Choosing N-representability conditions beyond P, Q and G: 6 electrons in 6 orbitals of the molecule CB=CO

The molecule C₂H₅BO (SMILES CB=CO, with its heavy atoms numbered from the left). Bond lengths in Å: B–C3 1.39; C3–O 1.40; C3–H8 1.09. We keep 6 electrons in 6 localized RHF/6-31G orbitals, and freeze the other 24. Filled in the mean field: 1 = σ(C3–O), 2 = σ(C3–H8), 3 = π(B–C3). Empty: 4 = π*(B–C3), 5 = σ*(C3–O), 6 = σ*(C3–H8).

H = Σ h_pq E_pq + ½ Σ (pq|rs)(E_pq E_rs − δ_qr E_ps), where E_pq = a_p†a_q + b_p†b_q, and a and b annihilate up and down electrons. Our bounds are for this finite model, defined by these rounded integrals, with h_pq = h_qp, (pq|rs) = (qp|rs) = (rs|pq) and all others zero. Repulsion integrals under 10 were replaced by their mean field. All energies are in millihartree.
h11 = −3215, h22 = −2872, h33 = −2230, h44 = −1886, h55 = −2245, h66 = −1999, h12 = −142, h15 = −201, h16 = −46, h25 = −69, h26 = −313, h34 = 474, h56 = −25
(11|11) = 793, (11|22) = 392, (11|33) = 361, (11|44) = 367, (11|55) = 703, (11|66) = 400, (22|22) = 677, (22|33) = 387, (22|44) = 379, (22|55) = 434, (22|66) = 637, (33|33) = 434, (33|44) = 428, (33|55) = 392, (33|66) = 382, (44|44) = 447, (44|55) = 399, (44|66) = 376, (55|55) = 687, (55|66) = 444, (66|66) = 647
(12|12) = 12, (13|13) = 13, (14|14) = 13, (15|15) = 185, (16|16) = 14, (23|23) = 22, (24|24) = 22, (25|25) = 23, (26|26) = 158, (34|34) = 121, (35|35) = 18, (36|36) = 14, (45|45) = 23, (46|46) = 17, (56|56) = 25
(11|12) = 17, (11|15) = −87, (11|25) = 34, (11|26) = 91, (11|34) = −114, (11|56) = 10, (22|12) = 18, (22|15) = 85, (22|16) = 23, (22|34) = −117, (22|56) = 17, (33|15) = 74, (33|26) = 79, (33|34) = −43, (33|56) = −12, (44|15) = 68, (44|26) = 83, (44|34) = −24, (55|12) = 14, (55|15) = −28, (55|25) = 25, (55|26) = 110, (55|34) = −127, (66|12) = 14, (66|15) = 89, (66|16) = 18, (66|34) = −118, (66|56) = 12
(12|16) = 11, (12|25) = 15, (12|34) = −11, (12|56) = 14, (13|14) = −12, (13|35) = 15, (13|45) = −16, (14|35) = −14, (14|45) = 15, (15|26) = 39, (15|34) = −36, (16|25) = 13, (16|56) = 17, (23|24) = −21, (23|36) = 15, (23|45) = −10, (23|46) = −16, (24|36) = −15, (24|45) = 12, (24|46) = 17, (25|34) = −10, (25|56) = 19, (26|34) = −42, (26|56) = −11, (35|45) = −19, (36|46) = −15

How cheaply can we bound the energy E of the lowest singlet to within 1.5? The variational 2-RDM (two-electron reduced density matrix) lower bound, or bootstrap, is a semidefinite program. Its unknowns are the one- and two-body moments (expectation values), and it minimizes ⟨H⟩ under conditions that the true state meets. The moments that it finds, the minimizer, need not be those of any state. They can be taken real, and averaged over spin rotations and the changes of orbitals' signs that leave H unchanged. We start with the sum rules ⟨N⟩ = 6, ⟨E_pq N⟩ = 6⟨E_pq⟩ and ⟨S²⟩ = 0, and with ⟨O†O⟩ ≥ 0 for every O that removes two electrons (the P condition), adds two (Q) or moves one (G). At each step we try further conditions, going on to larger ones, up to a limit, if none gains much. We shortlist them by their results, and from that list keep the cheapest that meets the target, or else the cheapest that gains at least two thirds as much as the best.

For orbital 1, say, α1 = a1†a1, β1 = b1†b1, α1′ = 1 − α1, n1 = E11, m1 = 2 − n1, S1 is its spin, and z1, s1 and d1 project on zero, single and double occupation. A configuration lists the number of electrons in each orbital. The upper bound comes from a truncated configuration-interaction (CI) trial state, here CI with a fixed number of electrons in each group of orbitals (2 in {1,5}, 2 in {2,6}, 2 in {3,4}), at −10321.48. Its main configurations, with their weights rounded down, are 222000 95.3%, 220200 2.6%, 202002 0.74%, 022020 0.72%, 211101 0.21%, 121110 0.13%. We build several such states with the help of full CI, which is affordable here, and pick one with a small error. Full CI also guides the search, by showing how much is left to gain. Numbers are computed in floating point unless they are called proved. Proved bounds are rounded outwards. Unproved energies and gains can be off by 1 in their last digit, as we round them so that they add up. Working uses the printed numbers, an expectation value given without working uses the unrounded moments, and a 0 may be a small number rounded.

Step 1. P, Q and G give −10327.02, which leaves a gap of 5.54. We show a few of the moments, rounded, in units of 10⁻⁴. We mostly pick ones that differ a lot from the trial state's, or that a test below depends on.
moment | meaning | trial state | minimizer
d5 | σ*(C3–O) doubly occupied | 76 | 95
z2 | σ(C3–H8) empty | 78 | 102
m2m3 | holes in σ(C3–H8) times holes in π(B–C3) | 33 | 109
m3n6 | holes in π(B–C3) times electrons in σ*(C3–H8) | 33 | 104
S2·S4 | spin correlation of σ(C3–H8) and π*(B–C3) | 4 | 8
E62² | a pair from σ(C3–H8) to σ*(C3–H8) | −1759 | −1926
E31E54 | electrons from σ(C3–O) to π(B–C3) and from π*(B–C3) to σ*(C3–O) | 194 | 257
Against the trial state, the minimizer changes the terms of H that move no electrons by +6.1. Among the others, it saves most on moving a pair from σ(C3–H8) to σ*(C3–H8) (−2.6), then a pair from σ(C3–O) to σ*(C3–O) (−2.4), then a pair from π(B–C3) to π*(B–C3) (−1.3).
With K = n4 + n5 + n6 electrons excited, ⟨K(K − 1)⟩/⟨K⟩ would be 1 for double excitations alone. It is 1.05 in the trial state and 1.41 in the minimizer, whose excitations come in larger bunches.

Erdahl's T1 condition is ⟨O†O + OO†⟩ ≥ 0 for any sum O of products of three annihilators. The three-body terms cancel. T2 is like T1, but for products of a creator followed by two annihilators. The negative eigenvalues of the whole T1 matrix, over spin orbitals, add up to −795 in those units, with most weight on products of the orbitals 246 (10%), 135 (9%), 346 (9%) and 236 (7%). Those of T2 add up to −3916, led by 4†34 (4%), 3†34 (4%), 3†26 (3%) and 2†34 (3%).

To find the numbered tests, we scan thousands of simple inequalities at the minimizer, and pick a few that it breaks, favouring short ones with a large estimated gain. For contrast, we sometimes add one that it meets.

(1) The spin of π*(B–C3) can couple to σ(C3–H8) only while that holds one electron, and S2·S4 is −¾ in a singlet and ¼ in a triplet. So S2·S4 ≤ ¼ s2.
⟨¼ s2 − S2·S4⟩ = ¼(9) − 8 = −5.75, which is impossible. The trial state gives 3.6. Mixing in 5.75/9.35 ≈ 61% of the trial state would repair it, so alone it can close at most that much of the gap.

(2) This tests the amplitude for moving two electrons from σ(C3–O) and π*(B–C3) to π(B–C3) and σ*(C3–O) with the T2 operators u = b5†a1a5, v = b5†a3a4 and w = b4†a3a5, writing (u,v) for ⟨u†v + vu†⟩.
(u,u) = ⟨α1α5β5′ + α1′α5′β5⟩ = ⟨α5 − α1′α5 + α1′β5 − α5β5⟩ = 98 − 97 + 94 − 95 = 0
(v,v) = ⟨α3α4β5′ + α3′α4′β5⟩ = ⟨α4 − α3′α4 + α3′β5 − α4β5⟩ = 308 − 307 + 22 − 23 = 0
(w,w) = ⟨α3β4′α5 + α3′β4α5′⟩ = ⟨α5 + α3′β4 − α3′α5 − β4α5⟩ = 98 + 300 − 20 − 23 = 355
(u,v) = ⟨a1†a5†a4a3⟩ = 0
(u,w) = ⟨−a3†b5†b4a1⟩ = −62
(v,w) = ⟨−a5†b5†b4a4⟩ = −38
For O = 6u + 3v + w, (O,O) = 36(0) + 9(0) + 355 + 36(0) + 12(−62) + 6(−38) = −617, which is impossible. The trial state gives 136. So alone it can close at most 617/753 ≈ 82% of the gap.

T2′ extends T2 by letting each of its two squares add its own single annihilators, on any of the same orbitals, to O. Braces limit O to some orbitals. Three sets in braces give the orbitals for each of O's three factors. We can ask that a few orbitals have a positive reduced density matrix, with only the electron numbers and spins that the other orbitals can complete. Its higher moments are new unknowns, shared with any other condition on those orbitals.
A condition's cost is its number of Lagrange multipliers: one for an equation or inequality, and r(r + 1)/2 for each spin block with r rows, which makes 2034 for P, Q and G. Its least eigenvalue is that of its matrix at the current minimizer, in the moments' units, with a row for each distinct product of operators. Its gain is the rise in the bound when we add it and solve again. A density matrix has a row for each allowed state. Higher moments are chosen to make the least eigenvalue as large as possible, even where kept conditions share them.
To search for good orbitals for a type of condition, we estimate the gains of many choices, solve with up to three of the most promising, and list the best. Other candidates may just take the orbitals of a numbered test. In all we solve with 17 conditions, and list 9.
condition | cost | least eigenvalue | gain
(2) alone | 1 | – | 0.64
(1) alone | 1 | – | 0.04
(2) with any coefficients | 6 | −15 | 0.71
density matrix of {2,4} | 15 | −2.7 | 0.04
T1 on {1,2,5} | 37 | −8.9 | 0.25
T2′ on {2,4} | 81 | −9.8 | 0.04
T2′ on {4,5}†{5}{1,3} | 146 | −11 | 0.48
T2 on {2,3}†{2,3}{4,6} | 172 | −24 | 0.89
density matrices of {1,2,5}, {2,4,6} and {2,5,6} | 315 | −0.73 | 0.83
We keep (2) alone, and the gap falls to 4.90.

Step 2.
moment | meaning | trial state | minimizer
z2 | σ(C3–H8) empty | 78 | 102
m1n5 | holes in σ(C3–O) times electrons in σ*(C3–O) | 325 | 365
m3n4 | holes in π(B–C3) times electrons in π*(B–C3) | 1116 | 1201
m3n6 | holes in π(B–C3) times electrons in σ*(C3–H8) | 33 | 114
E62² | a pair from σ(C3–H8) to σ*(C3–H8) | −1759 | −1922
⟨K(K − 1)⟩/⟨K⟩ is 1.39, against 1.05 in the trial state.

The negative eigenvalues of T1 add up to −687, led by 236 (12%), 246 (10%), 145 (9%) and 234 (8%). Those of T2 add up to −3355, led by 4†34 (5%), 4†26 (4%), 3†34 (3%) and 2†24 (3%).

(3) X = n5 − m1, the electrons in σ(C3–O) and σ*(C3–O) less 2, takes integer values, so X² ≥ X.
⟨X⟩ = ⟨n5 − m1⟩ = 205 − 187 = 18
⟨X²⟩ = ⟨m1 + n5 + 2 z1 + 2 d5 − 2 m1n5⟩ = 187 + 205 + 2(84) + 2(85) − 2(365) = 0
⟨½X(X − 1)⟩ = ½(0) − ½(18) = −9, which is impossible. The trial state gives 0.

(4) This tests the amplitude for moving two electrons from σ(C3–H8) and π*(B–C3) to π(B–C3) and σ*(C3–H8) with the T2 operators u = a6†a3a4, v = b6†a3b4 and w = b2†a3b3.
(u,u) = ⟨α3α4α6′ + α3′α4′α6⟩ = ⟨α4 − α3′α4 + α3′α6 − α4α6⟩ = 305 − 304 + 27 − 25 = 3
(v,v) = ⟨α3β4β6′ + α3′β4′β6⟩ = ⟨β4 − α3′β4 + α3′β6 − β4β6⟩ = 305 − 297 + 30 − 25 = 13
(w,w) = ⟨β2′α3β3 + β2α3′β3′⟩ = ⟨β2′ − β2′α3′ − β2′β3′ + α3′β3′⟩ = 108 − 31 − 25 + 295 = 347
(u,v) = ⟨a4†b6†b4a6⟩ = 4
(u,w) = ⟨a6†b3†b2a4⟩ = 71
(v,w) = ⟨b3†b6†b4b2⟩ = 82
For O = 3u + 2v − w, (O,O) = 9(3) + 4(13) + 347 + 12(4) − 6(71) − 4(82) = −280, which is impossible. The trial state gives 55. So alone it can close at most 280/335 ≈ 84% of the gap.

(5) W = S2·S3 − 2 S2·S4 vanishes unless σ(C3–H8) has an unpaired electron. If only orbital 3 has one too, W ≥ −¾, and if only 4 has, W ≥ −½. If both have, W is −¼ in the quartet and ¼ ± ½√7 in the doublets. So, rounding down, W ≥ −(9/8) s2.
⟨(9/8) s2 + S2·S3 − 2 S2·S4⟩ = (9/8)(12) + (−8) − 2(12) = −18.5, which is impossible. The trial state gives 11.1. So alone it can close at most 18.5/29.6 ≈ 62% of the gap.

Doublet or quartet limits O to that spin.
We solve with 16 conditions, and list 9.
condition | cost | least eigenvalue | gain
(3) alone | 1 | – | 0.16
(4) alone | 1 | – | 0.19
(5) alone | 1 | – | 0.05
(4) with any coefficients | 6 | −20 | 0.19
density matrix of {1,5} | 15 | −1.1 | 0.18
T1 on {1,2,5} | 37 | −6.8 | 0.26
T2′ on {2,4} | 81 | −17 | 0.08
T2′ on {2,6}†{3,4}{3,4} | 139 | −24 | 0.50
quartet T2 on {2,3,4,6} | 300 | −23 | 1.02
We keep quartet T2 on {2,3,4,6}, and the gap falls to 3.88.

Step 3.
moment | meaning | trial state | minimizer
m1m3 | holes in σ(C3–O) times holes in π(B–C3) | 24 | 90
m1n5 | holes in σ(C3–O) times electrons in σ*(C3–O) | 325 | 365
m3n5 | holes in π(B–C3) times electrons in σ*(C3–O) | 24 | 106
E51² | a pair from σ(C3–O) to σ*(C3–O) | −1731 | −1798
E31E54 | electrons from σ(C3–O) to π(B–C3) and from π*(B–C3) to σ*(C3–O) | 194 | 267
⟨K(K − 1)⟩/⟨K⟩ is 1.30, against 1.05 in the trial state.

The negative eigenvalues of T1 add up to −460, led by 145 (10%), 345 (9%), 135 (9%) and 126 (8%). Those of T2 add up to −2073, led by 4†34 (4%), 5†26 (4%), 4†15 (3%) and 3†34 (3%).

(6) X = α5 + β5 − α1′ takes integer values, so X(X − 1) ≥ 0.
⟨½X(X − 1)⟩ = ⟨α1′ − α1′α5 − α1′β5 + α5β5⟩ = 93.5 − 92.4 − 90.3 + 86.9 = −2.3, which is impossible. The trial state gives 0.

(7) This tests the amplitude for moving two electrons from σ(C3–O) and π*(B–C3) to π(B–C3) and σ*(C3–O) with the T2 operators u = b1†a1a5, v = b1†a3a4, w = b3†a1a4 and x = b2†a1a6.
(u,u) = ⟨α1β1′α5 + α1′β1α5′⟩ = ⟨α1′ − α1′β1′ − α1′α5 + β1′α5⟩ = 94 − 84 − 92 + 90 = 8
(v,v) = ⟨β1′α3α4 + β1α3′α4′⟩ = ⟨α3′ − β1′α3′ + β1′α4 − α3′α4⟩ = 305 − 27 + 18 − 295 = 1
(w,w) = ⟨α1β3′α4 + α1′β3α4′⟩ = ⟨α1′ − α1′β3′ − α1′α4 + β3′α4⟩ = 94 − 27 − 18 + 288 = 337
(x,x) = ⟨α1β2′α6 + α1′β2α6′⟩ = ⟨α1′ − α1′β2′ − α1′α6 + β2′α6⟩ = 94 − 11 − 10 + 93 = 166
(u,v) = ⟨a1†a5†a4a3⟩ = 2
(u,w) = ⟨−a5†b3†b1a4⟩ = −65
(u,x) = ⟨−a6†b1†b2a5⟩ = 33
(v,w) = ⟨−a3†b3†b1a1⟩ = −29
(v,x) = 0
(w,x) = ⟨−a6†b3†b2a4⟩ = −58
For O = 10u + 3v + 2w − x, (O,O) = 100(8) + 9(1) + 4(337) + 166 + 60(2) + 40(−65) − 20(33) + 12(−29) − 6(0) − 4(−58) = −933, which is impossible. The trial state gives 417. So alone it can close at most 933/1350 ≈ 69% of the gap.

(8) Let T = S1 + S2 + S3, the spin of σ(C3–O), σ(C3–H8) and π(B–C3), and X = s3 − s1 − s2. If just 3 is singly occupied, X = 1 and a spin is left over, so T² ≥ ¾. Otherwise X ≤ 0. So T² ≥ ¾X.
⟨T² − ¾X⟩ = ⟨(3/2) s1 + (3/2) s2 + 2 S1·S2 + 2 S1·S3 + 2 S2·S3⟩ = (3/2)(19) + (3/2)(34) + 2(−4) + 2(−13) + 2(−17) = 11.5, so it holds. The trial state gives 20.

We solve with 18 conditions, and list 10.
condition | cost | least eigenvalue | gain
(8) alone | 1 | – | 0.00
(7) alone | 1 | – | 0.31
(6) alone | 1 | – | 0.04
(7) with any coefficients | 10 | −9.1 | 0.36
(6) for every choice of orbitals | 30 | – | 0.04
quartet T2 on {1,2,3,4,5}†{1,5}{4,5} | 120 | −6.0 | 0.18
T1 on {1,2,5,6} | 220 | −13 | 0.81
density matrices of {1,2,5}, {1,4,5} and {2,5,6} | 315 | −0.79 | 0.68
T1 on {1,5}{1,3,4}{2,3,4,5} | 480 | −18 | 0.79
T2 on {1,2,3,4}†{1}{1,4,5,6} | 484 | −11 | 0.54
We keep T1 on {1,2,5,6}, and the gap falls to 3.07.

Step 4. The unit is now 10⁻⁵.
moment | meaning | trial state | minimizer
m3n5 | holes in π(B–C3) times electrons in σ*(C3–O) | 241 | 1010
n4n5 | electrons in π*(B–C3) times electrons in σ*(C3–O) | 241 | 845
n5n6 | electrons in σ*(C3–O) times electrons in σ*(C3–H8) | 118 | 472
E31E54 | electrons from σ(C3–O) to π(B–C3) and from π*(B–C3) to σ*(C3–O) | 1935 | 2658
E52E43 | electrons from σ(C3–H8) to σ*(C3–O) and from π(B–C3) to π*(B–C3) | 0 | 4642
Against the trial state, the minimizer changes the terms of H that move no electrons by +4.0. Among the others, it saves most on moving two electrons from σ(C3–H8) and π(B–C3) to π*(B–C3) and σ*(C3–O) (−0.9), then a pair from σ(C3–H8) to π*(B–C3) (−0.9), then two electrons from σ(C3–O) and π(B–C3) to π*(B–C3) and σ*(C3–O) (−0.9).
⟨K(K − 1)⟩/⟨K⟩ is 1.25, against 1.05 in the trial state.

The negative eigenvalues of T1 add up to −3401, led by 145 (12%), 135 (11%), 134 (8%) and 236 (8%). Those of T2 add up to −14870, led by 4†34 (5%), 3†15 (4%), 3†34 (4%) and 5†45 (3%).

(9) X = m2 + n5 − m1 − n6 takes integer values, so X² ≥ X.
⟨X⟩ = ⟨m2 + n5 − m1 − n6⟩ = 2094 + 2043 − 1852 − 1984 = 301
⟨X²⟩ = ⟨m1 + m2 + n5 + n6 + 2 z1 + 2 z2 + 2 d5 + 2 d6 − 2 m1m2 − 2 m1n5 + 2 m1n6 + 2 m2n5 − 2 m2n6 − 2 n5n6⟩ = 1852 + 2094 + 2043 + 1984 + 2(789) + 2(866) + 2(859) + 2(820) − 2(368) − 2(3537) + 2(273) + 2(532) − 2(3686) − 2(472) = 125
⟨½X(X − 1)⟩ = ½(125) − ½(301) = −88, which is impossible. The trial state gives 0.

(10) This tests the amplitude for moving a pair from π(B–C3) to π*(B–C3) with the T2 operators u = b1†a1a5, v = b1†a3a4, w = b3†a1a4 and x = b4†a1a3.
(u,u) = ⟨α1β1′α5 + α1′β1α5′⟩ = ⟨α1′ − α1′β1′ − α1′α5 + β1′α5⟩ = 114
(v,v) = ⟨β1′α3α4 + β1α3′α4′⟩ = ⟨α3′ − β1′α3′ + β1′α4 − α3′α4⟩ = 91
(w,w) = ⟨α1β3′α4 + α1′β3α4′⟩ = ⟨α1′ − α1′β3′ − α1′α4 + β3′α4⟩ = 3335
(x,x) = ⟨α1α3β4′ + α1′α3′β4⟩ = ⟨1 − α1′ − α3′ − β4 + α1′α3′ + α1′β4 + α3′β4⟩ = 96264
(u,v) = ⟨a1†a5†a4a3⟩ = 34
(u,w) = ⟨−a5†b3†b1a4⟩ = −647
(u,x) = ⟨−a5†b4†b1a3⟩ = −2446
(v,w) = ⟨−a3†b3†b1a1⟩ = −281
(v,x) = ⟨a4†b4†b1a1⟩ = −499
(w,x) = ⟨−a4†b4†b3a3⟩ = 16144
For O = 19u + 9v + 9w − x, (O,O) = 361(114) + 81(91) + 81(3335) + 96264 + 342(34) + 342(−647) − 38(−2446) + 162(−281) − 18(−499) − 18(16144) = −28906, which is impossible. The trial state gives 33749. So alone it can close at most 28906/62655 ≈ 46% of the gap.

We solve with 16 conditions, and list 9.
condition | cost | least eigenvalue | gain
(10) alone | 1 | – | 0.17
(9) alone | 1 | – | 0.04
(10) with any coefficients | 10 | −55 | 0.23
quartet T2 on {4,5}†{1,4,5}{3,4,5} | 78 | −87 | 0.19
T1 on {1,3,4,5} | 220 | −147 | 0.53
T1 on {1,2,3}{1,4,5}{1,4,5} | 328 | −156 | 0.61
T2′ on {1,5}†{1,3,4}{1,3,4} | 372 | −136 | 0.15
T1 on {1,5}{1,3,4}{2,3,4,5} | 480 | −180 | 0.68
T2 on {3,4}†{1,2,5}{1,5,6} | 484 | −137 | 0.29
We keep T1 on {1,3,4,5}, and the gap falls to 2.54.

Step 5. The unit is now 10⁻⁴.
moment | meaning | trial state | minimizer
d5 | σ*(C3–O) doubly occupied | 76 | 83
m2n5 | holes in σ(C3–H8) times electrons in σ*(C3–O) | 12 | 52
m3n5 | holes in π(B–C3) times electrons in σ*(C3–O) | 24 | 56
S5·S6 | spin correlation of σ*(C3–O) and σ*(C3–H8) | −5 | −8
E52E43 | electrons from σ(C3–H8) to σ*(C3–O) and from π(B–C3) to π*(B–C3) | 0 | 422

The negative eigenvalues of T1 add up to −272, led by 246 (9%), 236 (9%), 145 (9%) and 135 (9%). Those of T2 add up to −1066, led by 4†34 (4%), 4†26 (4%), 3†26 (4%) and 3†34 (4%).

(11) This tests the amplitude for moving two electrons from π(B–C3) and π*(B–C3) to σ(C3–O) and σ*(C3–O) with the T2 operators u = b5†a4a5, v = b6†a4a6, w = b3†a1a5 and x = b3†a2a6.
(u,u) = ⟨α4α5β5′ + α4′α5′β5⟩ = ⟨β5 + α4α5 − α4β5 − α5β5⟩ = 97 + 10 − 17 − 83 = 7
(v,v) = ⟨α4α6β6′ + α4′α6′β6⟩ = ⟨β6 + α4α6 − α4β6 − α6β6⟩ = 98 + 7 − 18 − 82 = 5
(w,w) = ⟨α1β3′α5 + α1′β3α5′⟩ = ⟨α1′ − α1′β3′ − α1′α5 + β3′α5⟩ = 91 − 14 − 88 + 15 = 4
(x,x) = ⟨α2β3′α6 + α2′β3α6′⟩ = ⟨α2′ − α2′β3′ − α2′α6 + β3′α6⟩ = 103 − 21 − 94 + 16 = 4
(u,v) = ⟨−a5†b6†b5a6⟩ = −6
(u,w) = ⟨−a1†b5†b3a4⟩ = −3
(u,x) = 0
(v,w) = 0
(v,x) = ⟨−a2†b6†b3a4⟩ = −3
(w,x) = ⟨a2†a6†a5a1⟩ = −2
For O = 2u + 2v + w + x, (O,O) = 4(7) + 4(5) + 4 + 4 + 8(−6) + 4(−3) + 4(0) + 4(0) + 4(−3) + 2(−2) = −20, which is impossible. The trial state gives 15.4.

We solve with 23 conditions, and list 11.
condition | cost | least eigenvalue | gain
(11) with any coefficients | 10 | −2.1 | 0.07
quartet T2 on {5,6}†{2,5,6}{4,5,6} | 78 | −0.68 | 0.01
T2′ on {1,2} | 81 | 7.2 | 0.00
T1 on {1}{2,3,4,5}{1,2,3,4,5,6} | 461 | −6.0 | 0.17
T1 on {1,5}{1,3,4}{2,3,4,5} | 480 | −6.7 | 0.16
T2 on {2,4,5,6}†{3}{3,4,5,6} | 484 | −2.6 | 0.07
density matrix of {1,2,5,6} | 860 | −0.23 | 0.46
T1 on {1,2,3,4,5} | 875 | −7.2 | 0.34
T2 on {3,4,5,6}†{2,4}{2,5,6} | 1200 | −3.5 | 0.16
quartet T2 on {1,2,3,4,5,6}†{2,4,5,6}{3,4,5,6} | 1830 | −9.0 | 0.46
all of T1 | 2695 | −11 | 1.00
We keep all of T1, and the gap falls to 1.54.

Step 6.
moment | meaning | trial state | minimizer
n5 | electrons in σ*(C3–O) | 174 | 187
z3 | π(B–C3) empty | 270 | 272
m2n5 | holes in σ(C3–H8) times electrons in σ*(C3–O) | 12 | 34
S2·S3 | spin correlation of σ(C3–H8) and π(B–C3) | −15 | −18
E52E43 | electrons from σ(C3–H8) to σ*(C3–O) and from π(B–C3) to π*(B–C3) | 0 | 246

The negative eigenvalues of T2 add up to −176, led by 4†34 (8%), 1†15 (5%), 2†15 (4%) and 5†15 (4%).

(12) This tests the spins and occupations of σ(C3–O), σ(C3–H8) and π(B–C3) with the T2 operators u = b1†a1a2, v = b3†a2a3, w = b6†a2a6 and x = b3†a3a6.
(u,u) = ⟨α1β1′α2 + α1′β1α2′⟩ = ⟨β1′ − α1′β1′ + α1′α2′ − β1′α2′⟩ = 8
(v,v) = ⟨α2α3β3′ + α2′α3′β3⟩ = ⟨β3′ + α2′α3′ − α2′β3′ − α3′β3′⟩ = 8
(w,w) = ⟨α2α6β6′ + α2′α6′β6⟩ = ⟨α6 − α2′α6 + α2′β6 − α6β6⟩ = 10
(x,x) = ⟨α3β3′α6 + α3′β3α6′⟩ = ⟨α3′ − α3′β3′ − α3′α6 + β3′α6⟩ = 24
(u,v) = ⟨a1†b3†b1a3⟩ = 8
(u,w) = ⟨a1†b6†b1a6⟩ = −2
(u,x) = 0
(v,w) = ⟨−a3†b6†b3a6⟩ = 3
(v,x) = ⟨a6†a2α3′ − a6†a2β3′⟩ = −2
(w,x) = ⟨−a3†b6†b3a2⟩ = 2
For O = 8u − 8v + 4w − x, (O,O) = 64(8) + 64(8) + 16(10) + 24 − 128(8) + 64(−2) − 16(0) − 64(3) + 16(−2) − 8(2) = −184, which is impossible. The trial state gives 83. So alone it can close at most 184/267 ≈ 69% of the gap.

We solve with 6 conditions, and list 5.
condition | cost | least eigenvalue | gain
(12) alone | 1 | – | 0.03
density matrices of {1,3,6}, {1,4,6}, {2,3,5} and {2,4,5} | 420 | −0.16 | 0.02
T2 on {1,3,6}†{2,6}{1,3,6} | 681 | −1.3 | 0.03
density matrix of {1,2,5,6} | 860 | −0.10 | 0.17
quartet T2 on {1,3,4,5,6}†{1,2,4,5,6}{2,3,4,5,6} | 2850 | −2.6 | 0.11
We keep the density matrix of {1,2,5,6}, and the gap falls to 1.37.

These six additions cost 4296, and meet the target. Leaving out each addition in turn would lose 0.00, 0.00, 0.00, 0.00, 0.71 and 0.17. So quartet T2 on {2,3,4,6}, the costliest that the target can spare, could now be dropped, which would save 300 and leave a gap of 1.37. For comparison, P, Q and G would leave 1.54 with all of T1 at a cost of 2695, or 1.07 with all of T2′ at a cost of 30201.

For the conditions that we kept, the Lagrange multipliers write H as a constant plus terms with nonnegative expectation values (a sum-of-squares certificate, too long to print). Rounding them and the trial state, checking in exact arithmetic and rounding the result outwards proves −10322.86 ≤ E ≤ −10321.48.
Evaluating the certificate in the trial state shows where the remaining gap is, rounded so as to add up: 0.09 in P, 0.08 in Q, 0.36 in G, 0.64 in all of T1 and 0.20 in the density matrix of {1,2,5,6}. The other conditions have under 0.01 each. Full CI gives −10322.50, so 1.02 of the gap is the trial state's own error.